Heisenberg network of seven spins with a mode that reaches three spins

With Pauli matrices X, Y, Z, and no cut-off on the quanta, whose energy is the unit,
H = h + a†a + gV(a + a†), g = 0.5,
h = X₁ + X₂ + X₃ + X₄ + X₅ + X₆ + X₇ + 0.25(X₁X₂ + Y₁Y₂ + Z₁Z₂ + X₂X₃ + Y₂Y₃ + Z₂Z₃ + X₂X₆ + Y₂Y₆ + Z₂Z₆ + X₂X₇ + Y₂Y₇ + Z₂Z₇ + X₃X₄ + Y₃Y₄ + Z₃Z₄ + X₃X₅ + Y₃Y₅ + Z₃Z₅ + X₄X₅ + Y₄Y₅ + Z₄Z₅ + X₅X₆ + Y₅Y₆ + Z₅Z₆),
V = Z₁ + Z₄ + Z₇.
Enclose the lowest energy E.

Bounds are rounded outwards (lower ones down, upper ones up). Gaps come from the printed numbers.

h has the lowest level −5.721. With |A|² = A†A, dropping |a + gV|² leaves h − 0.25V² ≥ −6.793, where
V² = 3 + 2(Z₁Z₄ + Z₁Z₇ + Z₄Z₇).
The bound ignores the commutators
C = [h, V] = −2i(Y₁ + Y₄ + Y₇) + 0.5i(X₁Y₂ − Y₁X₂ − X₂Y₇ + Y₂X₇ − X₃Y₄ + Y₃X₄ + X₄Y₅ − Y₄X₅),
D = [V, C] = −4(X₁ + X₄ + X₇) − X₁X₂ − Y₁Y₂ − X₂X₇ − Y₂Y₇ − X₃X₄ − Y₃Y₄ − X₄X₅ − Y₄Y₅,
C†C = 14 + 4X₂ + 2(X₃ + X₅) − 0.5(Z₁Z₂ − X₁X₇ + Z₂Z₇ + Z₃Z₄ − X₃X₅ − Y₃Y₅ + Z₄Z₅) + 8(Y₁Y₄ + Y₄Y₇) + 8.5Y₁Y₇ − 2(X₁Y₂Y₄ − Y₁X₂Y₄ + X₁Y₂Y₇ + Y₁Y₂X₇ − Y₁X₃Y₄ + Y₁Y₃X₄ + Y₁X₄Y₅ − Y₁Y₄X₅ − X₂Y₄Y₇ + Y₂Y₄X₇ − X₃Y₄Y₇ + Y₃X₄Y₇ + X₄Y₅Y₇ − Y₄X₅Y₇) + 4Y₁X₂Y₇ − 0.5(X₁Y₂X₃Y₄ − X₁Y₂Y₃X₄ − Y₁X₂X₃Y₄ + Y₁X₂Y₃X₄ − X₁Y₂X₄Y₅ + X₁Y₂Y₄X₅ + Y₁X₂X₄Y₅ − Y₁X₂Y₄X₅ − X₂X₃Y₄Y₇ + X₂Y₃X₄Y₇ + Y₂X₃Y₄X₇ − Y₂Y₃X₄X₇ + X₂X₄Y₅Y₇ − X₂Y₄X₅Y₇ − Y₂X₄Y₅X₇ + Y₂Y₄X₅X₇).

Eigenstates have ⟨[H, Va]⟩ = ⟨(C − V)a − gV²⟩ = 0. Adding cg times this and its adjoint turns the square into |a + g(1 − c)V − gcC|², and leaves h − g²[(1 + c²)V² − c(1 − c)D + c²C†C]. Its lowest level, a lower bound on E for any c, is at least −6.628 at c = 0.1, −6.593 at 0.15, −6.591 at 0.2, −6.625 at 0.25 and −6.698 at 0.3 (near the best of eleven values tried, 60 ms in all). For c = 0.2 the operator is
h − 0.26V² + 0.04D − 0.01C†C.

The adiabatic bound works with the coordinate q = (a + a†)/2 instead. The zero-point energy of an oscillator of frequency κ gives a†a ≥ (1 − κ²)q² − (1 − κ)/2, and what is left can be minimized at each q. The lowest level of h + qV is concave in q, so it lies above its chords, and its slope is at most 3 in size. At q = 0, ±0.25, …, ±1.75 it is at least −5.722, −5.876, −6.242, −6.732, −7.299, −7.915, −8.565, −9.236. With κ = 0.15 the worst piece is −4.665 − 2.6q + 0.9775q² − 0.425, at q ≈ 1.330, so E ≥ −6.819. A finer and wider grid gives −6.816 at κ = 0.15, and a coherent state at q = 1.25 gives E ≤ −6.352.

Ritz gives −6.028 with 1 quantum, −6.203 with 2, −6.381 with 4 and −6.43346 with 8. From below, E ≥ x if every 128×128 pivot Fₙ = h + n − x − (n + 1)g²VFₙ₊₁⁻¹V is positive, where a completed square shows Fₙ ≥ n/2 for large n. With that and Ritz at 22 quanta, E is in [−6.4339772, −6.4339771] (0.6 s). Relative to the shift from h's level (≈ 0.713) the gaps are 50% (square), 22% (commutator) and 54% (adiabatic).

uncertified means | h | V² | D | C†C
lowest level at c = 0 | −5.36 | 5.71 | 9.13 | 7.63
at c = 0.2 | −5.13 | 6.50 | 7.82 | 8.31
Ritz state, with ⟨a†a⟩ ≈ 1.3 | −4.90 | 6.73 | 6.91 | 11.35

As g varies, with the lower bounds on the left:
g | square | commutator (c) | adiabatic (κ) | E | coherent state
0.125 | −5.770 | −5.752 (0.2) | −5.766 (0.92) | [−5.741, −5.740] | −5.721
0.25 | −5.928 | −5.855 (0.2) | −5.904 (0.7) | [−5.809, −5.808] | −5.721
0.375 | −6.239 | −6.083 (0.2) | −6.191 (0.35) | [−5.974, −5.973] | −5.797
0.5 | −6.793 | −6.591 (0.2) | −6.816 (0.15) | [−6.434, −6.433] | −6.352
0.75 | −9.008 | −8.888 (0.1) | −9.283 (0.05) | [−8.810, −8.809] | −8.794
1 | −12.700 | −12.635 (0.05) | −13.087 (0.05) | [−12.595, −12.594] | −12.588